An exciton moving across a magnetic field

An electron and a hole with mass ratio m_h/m_e = 3 have pseudomomentum K = 0.1 across a field B = 0.2, which puts their guiding centres K/B = 0.5 apart. In units with reduced mass and Coulomb coupling 1, their relative motion has H = ½(p + A)² + 0.00375(x − 0.5)² + 0.00375y² − 1/r, with A = (−0.05y, 0.05x, 0). Enclose E, the lowest level with even parity under z → −z, in the 3D continuum.

Bounds, including intermediate ones, are rounded outwards (lower ones down, upper ones up). Gaps and percentages come from the printed numbers.

Expanded, H = H₀ − 1/r with H₀ = ½p² + 0.005ρ² − 0.00375x + 0.05L_z + 0.0009375, where ρ² = x² + y². Its normal modes have Ω⁴ − 0.025Ω² + 5.625e-5 = 0, or Ω = 0.05 and 0.15, and motion along z is free. So its spectrum in the sector starts at E₀ = 0.1.

By the diamagnetic inequality, 0.496(p + A)² − 1/r ≥ −0.5/0.992. The rest of H is at least 0.0077, so E ≥ −0.4964. Giving 0.365p² to the attraction puts its level n = 1 at −0.5/0.73. Then H₀ − 0.365p² has Ω⁴ − 0.0104Ω² + 4.000e-8 = 0, or Ω = 0.001962 and 0.1020; and a classical minimum of −0.008555, so it's at least 0.0434. Together, E ≥ −0.6416. From above, the trial function e^(−λr) with nℓ, m = 1s, 0 has ⟨H⟩ = 0.5λ² − λ + 0.0009375 + 0.01/λ², and λ = 1 gives E ≤ −0.4890.

To prove E ≥ ε, show that H − ε has no negative eigenvalue. For a share t of the kinetic energy, write H − ε = [t(p² + λ²)/2 − 1/r] + W. The bracket is diagonal in the Sturmians, which are Coulomb functions with the common exponent λ and ⟨1/r⟩ = 1. Its entries are tλn − 1, with n = radial nodes + ℓ + 1, so only the first few are negative. If W ≥ 0, then W ≥ WP(PWP)⁻¹PW for any projector P (Aronszajn), and with P on a few Sturmians that leaves a finite matrix. For one function φ, with w = ⟨s, Wφ⟩ on each Sturmian s, the determinant changes sign, so that one negative eigenvalue is lifted, if ⟨φ, Wφ⟩ + Σw²/(tλn − 1) < 0. Sturmians left out of a table have w = 0.

Take t = 0.74, λ = 1.1 and ε = −0.4918. Then H₀ − 0.37p² has Ω⁴ − 0.0102Ω² + 1.000e-8 = 0, or Ω = 9.9020e-4 and 0.10099; and a classical minimum of −0.017344, so it's at least 0.033646. That is at least ε + tλ²/2 = −0.0441, so W ≥ 0. For the single Sturmian φ with nℓ, m = 1s, 0, which L_z annihilates,
  Wφ = [0.286/r − 0.1122625 + 0.005ρ² − 0.00375x]φ.
The table has each operator's element between s and φ at λ = 1. By scaling, w is their sum with the weights −0.1122625/1.1 ≈ −0.102057, 0.005/1.1³ ≈ 0.00375657 and −0.00375/1.1² ≈ −0.00309917, plus 0.286 for s = φ.
s (nℓ, m) | overlap | ρ² | x | w | tλn − 1 | w²/(tλn − 1)
1s, 0 | 1 | 2 | 0 | 0.19146 | −0.186 | −0.19708
2s, 0 | −√2/2 | −3√2 | 0 | 0.056227 | 0.628 | 0.0050342
2p, 1 | 0 | 0 | −1 | 0.0030992 | 0.628 | 1.53e-5
2p, −1 | 0 | 0 | 1 | −0.0030992 | 0.628 | 1.53e-5
3s, 0 | 0 | 2√3 | 0 | 0.013013 | 1.442 | 1.17e-4
3p, 1 | 0 | 0 | 1/2 | −0.0015496 | 1.442 | 1.67e-6
3p, −1 | 0 | 0 | −1/2 | 0.0015496 | 1.442 | 1.67e-6
3d, 0 | 0 | −√6 | 0 | −0.0092017 | 1.442 | 5.87e-5
4s, 0 | 0 | −1 | 0 | −0.0037566 | 2.256 | 6.26e-6
4d, 0 | 0 | 1 | 0 | 0.0037566 | 2.256 | 6.26e-6
The last column and ⟨φ, Wφ⟩ = 0.19146 add up to −3.6e-4 < 0. That lifts the bracket's only negative entry, so E ≥ −0.4918.

A mixture φ = Σ c·s does better, at t = 0.73, λ = 1.2 and ε = −0.49. Then H₀ − 0.365p² has Ω⁴ − 0.0104Ω² + 4.000e-8 = 0, or Ω = 0.0019615 and 0.10196; and a classical minimum of −0.0085547, so it's at least 0.043406. That covers ε + tλ²/2 = 0.0356. With ⟨X⟩ for ⟨s, Xφ⟩ at λ = 1.2,
  w = ⟨s, Wφ⟩ = 0.324·n·c − 0.2290625⟨1⟩ + 0.005⟨ρ²⟩ − 0.00375⟨x⟩, as L_z annihilates φ.
s (nℓ, m) | c | ⟨1⟩ | ⟨ρ²⟩ | ⟨x⟩ | w | tλn − 1 | w²/(tλn − 1)
1s, 0 | 8 | 7.256 | 11.71 | 0 | 0.9885 | −0.124 | −7.880
2s, 0 | −1 | −6.381 | −27.74 | 0 | 0.6749 | 0.752 | 0.6057
2p, 1 | 0 | 0 | 0 | −7.029 | 0.02636 | 0.752 | 9.2e-4
2p, −1 | 0 | 0 | 0 | 7.029 | −0.02636 | 0.752 | 9.2e-4
3s, 0 | 0 | 1.0206 | 27.378 | 0 | −0.09689 | 1.628 | 0.0058
3p, 1 | 0 | 0 | 0 | 4.742 | −0.01778 | 1.628 | 1.9e-4
3p, −1 | 0 | 0 | 0 | −4.742 | 0.01778 | 1.628 | 1.9e-4
3d, 0 | 0 | 0 | −16.35 | 0 | −0.08175 | 1.628 | 0.0041
4s, 0 | 0 | 0 | −11.995 | 0 | −0.05998 | 2.504 | 0.0014
4p, 1 | 0 | 0 | 0 | −0.7764 | 0.002912 | 2.504 | 3.4e-6
4p, −1 | 0 | 0 | 0 | 0.7764 | −0.002912 | 2.504 | 3.4e-6
4d, 0 | 0 | 0 | 9.540 | 0 | 0.04770 | 2.504 | 9.1e-4
5s, 0 | 0 | 0 | 1.830 | 0 | 0.009150 | 3.38 | 2.5e-5
5d, 0 | 0 | 0 | −1.531 | 0 | −0.007655 | 3.38 | 1.7e-5
Here Σ cw = 7.233 and the last column sums to −7.260. Their total is negative, so E ≥ −0.49.

Now P takes all Sturmians with n ≤ N. The upper bound is Rayleigh–Ritz's in the same shells, with its own λ, and both are checked in interval arithmetic.
N | functions | λ | t | lower | upper | gap/binding | seconds, given λ
1 | 1 | 1 | 0.74 | −0.48998 | −0.48906 | 0.0016 | 0.02
2 | 4 | 1.2 | 0.73 | −0.489500 | −0.489404 | 1.6e-4 | 0.04
3 | 10 | 1 | 0.74 | −0.4894743 | −0.4894658 | 1.4e-5 | 0.03
5 | 35 | 1 | 0.74 | −0.489471119 | −0.489471085 | 5.8e-8 | 0.04
The binding energy obeys 0.589471085 ≤ E₀ − E ≤ 0.589471119, and relative gaps use its lower end. The earlier lower bounds fall short of the best upper one by 1.2% (diamagnetic inequality), 26% (shared kinetic energy), 0.40% (one-function projection) and 0.090% (mixture).

Perturbation theory from −1/2 adds 7/640 at first order, and −3.583e-4 (ℓ = 0), −3.164e-5 (ℓ = 1) and −8.333e-5 (ℓ = 2) at second order. Its total, −0.4895358, is below the best lower bound by 0.011% of the binding energy.

The best Ritz function's moments (uncertified), with the first trial's in brackets, are ⟨1/r⟩ ≈ 1.02 (1.00), ⟨x²⟩ ≈ 0.929 (1.00), ⟨y²⟩ ≈ 0.929 (1.00), ⟨z²⟩ ≈ 0.968 (1.00), ⟨x⟩ ≈ 0.0144 (0) and ⟨L_z⟩ ≈ −1.29e-5 (0). The weights of ℓ = 0, 1 and 2 are 0.99984, 5.9e-5 and 1.0e-4.

Varying K/B, which leaves E₀ the same:
K/B | binding at least | at most
0.05 | 0.59036 | 0.59038
0.3 | 0.59004 | 0.59006
0.5 | 0.58947 | 0.58948
0.65 | 0.58883 | 0.58885

The sector's lowest level of H + gx is concave in g, and its slope is the mean ⟨x⟩. So the chords between lower bounds at ±g and E ≤ −0.489471085 enclose that mean.
g | lower at g | lower at −g | mean ≥ | ≤
0.001 | −0.489458619 | −0.489487469 | 0.0124 | 0.0164
0.0001 | −0.489469696 | −0.489472581 | 0.0138 | 0.0150
0.00001 | −0.489470975 | −0.489471264 | 0.0110 | 0.0179
The exciton's velocity is dE/dK = 0.0375·(0.5 − ⟨x⟩), so 0.018187 ≤ dE/dK ≤ 0.018233, against 0.01875 without the field.